The first gap of the optical superlattice −2 cos 6x − 2 cos 8x

An atom on the infinite line has H = −d²/dx² + V with V = −2 cos 6x − 2 cos 8x, of period π, in recoil units. Bound the gap between bands 1 and 2.

Bounds are rounded outwards (lower ones down, upper ones up). Percentages, and bounds on the gap for this V, come from the printed numbers.

V is even, so by Floquet theory gap n lies between the levels aₙ and bₙ that grow out of cos nx and sin nx. Here they are a₁ and b₁, of antiperiod π. Adding the amplitudes gives V ≥ v = −4.

a₁ is the lowest level among cos x, cos 3x, cos 5x, …, where
V cos x = −cos 5x − 2 cos 7x − cos 9x
V cos 3x = −cos 3x − cos 5x − cos 9x − cos 11x
V cos 5x = −cos x − cos 3x − cos 11x − cos 13x
V cos 7x = −2 cos x − cos 13x − cos 15x
V cos 9x = −cos x − cos 3x − cos 15x − cos 17x
Twice the mean of f(H − E)g, for f and g up to cos 9x, is the matrix

  [1 − E, 0, −1, −2, −1]
  [0, 8 − E, −1, 0, −1]
  [−1, −1, 25 − E, 0, 0]
  [−2, 0, 0, 49 − E, 0]
  [−1, −1, 0, 0, 81 − E]

At E = 0.86259 its pivots in Gaussian elimination (exact in sign) are 0.137, 7.14, 16.7, 6.36 and −0.0237. As one is negative, min–max gives a₁ < 0.86259. On the omitted waves H − E ≥ q² + v − E, where q ≥ 11 is the wave number. So the Schur complement is at least the matrix minus Σ uuᵀ/(q² + v − E), with u each wave's column of couplings. For the lower bound take E = 0.8625:

omitted | u | denominator
cos 11x | (0, −1, −1, 0, 0) | 121 − 4 − 0.8625 = 116.1375
cos 13x | (0, 0, −1, −1, 0) | 169 − 4 − 0.8625 = 164.1375
cos 15x | (0, 0, 0, −1, −1) | 225 − 4 − 0.8625 = 220.1375
cos 17x | (0, 0, 0, 0, −1) | 289 − 4 − 0.8625 = 284.1375

The entries that change are
(2, 2): 7.1375 − 1/116.1375 ≈ 7.128890
(2, 3): −1 − 1/116.1375 ≈ −1.008610
(3, 3): 24.1375 − 1/116.1375 − 1/164.1375 ≈ 24.122797
(3, 4): 0 − 1/164.1375 ≈ −0.006092
(4, 4): 48.1375 − 1/164.1375 − 1/220.1375 ≈ 48.126865
(4, 5): 0 − 1/220.1375 ≈ −0.004543
(5, 5): 80.1375 − 1/220.1375 − 1/284.1375 ≈ 80.129438

The pivots become 0.138, 7.13, 16.7, 6.36 and 0.0594. As none is negative, a₁ ≥ 0.8625.

b₁ is the lowest level among sin x, sin 3x, sin 5x, …, where
V sin x = sin 5x − sin 9x
V sin 3x = sin 3x + sin 5x − sin 9x − sin 11x
V sin 5x = sin x + sin 3x − sin 11x − sin 13x
V sin 7x = −sin 13x − sin 15x
V sin 9x = −sin x − sin 3x − sin 15x − sin 17x
Up to sin 9x the matrix is

  [1 − E, 0, 1, 0, −1]
  [0, 10 − E, 1, 0, −1]
  [1, 1, 25 − E, 0, 0]
  [0, 0, 0, 49 − E, 0]
  [−1, −1, 0, 0, 81 − E]

At E = 0.94562 its pivots are 0.0544, 9.05, 5.55, 48.1 and −0.0554. As one is negative, b₁ < 0.94562. For the lower bound take E = 0.94558:

omitted | u | denominator
sin 11x | (0, −1, −1, 0, 0) | 121 − 4 − 0.94558 = 116.05442
sin 13x | (0, 0, −1, −1, 0) | 169 − 4 − 0.94558 = 164.05442
sin 15x | (0, 0, 0, −1, −1) | 225 − 4 − 0.94558 = 220.05442
sin 17x | (0, 0, 0, 0, −1) | 289 − 4 − 0.94558 = 284.05442

The entries that change are
(2, 2): 9.05442 − 1/116.05442 ≈ 9.045803
(2, 3): 1 − 1/116.05442 ≈ 0.991383
(3, 3): 24.05442 − 1/116.05442 − 1/164.05442 ≈ 24.039708
(3, 4): 0 − 1/164.05442 ≈ −0.006096
(4, 4): 48.05442 − 1/164.05442 − 1/220.05442 ≈ 48.043780
(4, 5): 0 − 1/220.05442 ≈ −0.004544
(5, 5): 80.05442 − 1/220.05442 − 1/284.05442 ≈ 80.046355

The pivots become 0.0544, 9.05, 5.56, 48.0 and 0.0527. As none is negative, b₁ ≥ 0.94558.

So 0.08299 ≤ b₁ − a₁ ≤ 0.08312. With other numbers of waves in each sector:

waves | a₁ | b₁ | uncertainty/gap | time
1 | [0.84, 1.01] | [0.937, 1.001] | 282% | 2 ms
2 | [0.84, 1.01] | [0.936, 1.001] | 283% | 2 ms
3 | [0.85, 0.96] | [0.944, 0.959] | 150% | 2 ms
4 | [0.861, 0.876] | [0.944, 0.959] | 36% | 2 ms
5 | [0.862509, 0.862587] | [0.945588, 0.945612] | 0.12% | 2 ms
6 | [0.862510, 0.862567] | [0.945588, 0.945601] | 0.084% | 2 ms
7 | [0.862511, 0.862525] | [0.9455889, 0.9455903] | 0.019% | 2 ms
8 | [0.86251126, 0.86251186] | [0.94558897, 0.94558951] | 0.0014% | 2 ms
9 | [0.86251127, 0.86251128] | [0.94558898, 0.94558899] | 2.4×10⁻⁵% | 2 ms

The gap therefore lies in [0.08307770, 0.08307772].

A band's Wannier function is centred on x = 0 if its two edges have the same parity, and on π/2 otherwise (Kohn, Zak). Certified with up to 24 waves, and rounded outwards:

band | bottom | top | centre
1 | a₀ ≥ −0.088 | a₁ ≤ 0.863 | 0
2 | b₁ ≥ 0.945 | a₂ ≤ 3.852 | π/2
3 | b₂ ≥ 3.867 | a₃ ≤ 7.919 | π/2

Changing one amplitude:

amplitude of cos 8x | a₁ − b₁
2 | [0.0828, 0.0829]
0 | 0, as the period shortens
−1 | [−0.0416, −0.0415]
−2 | [−0.0831, −0.0830]
−4 | [−0.166, −0.165]
−6 | [−0.248, −0.247]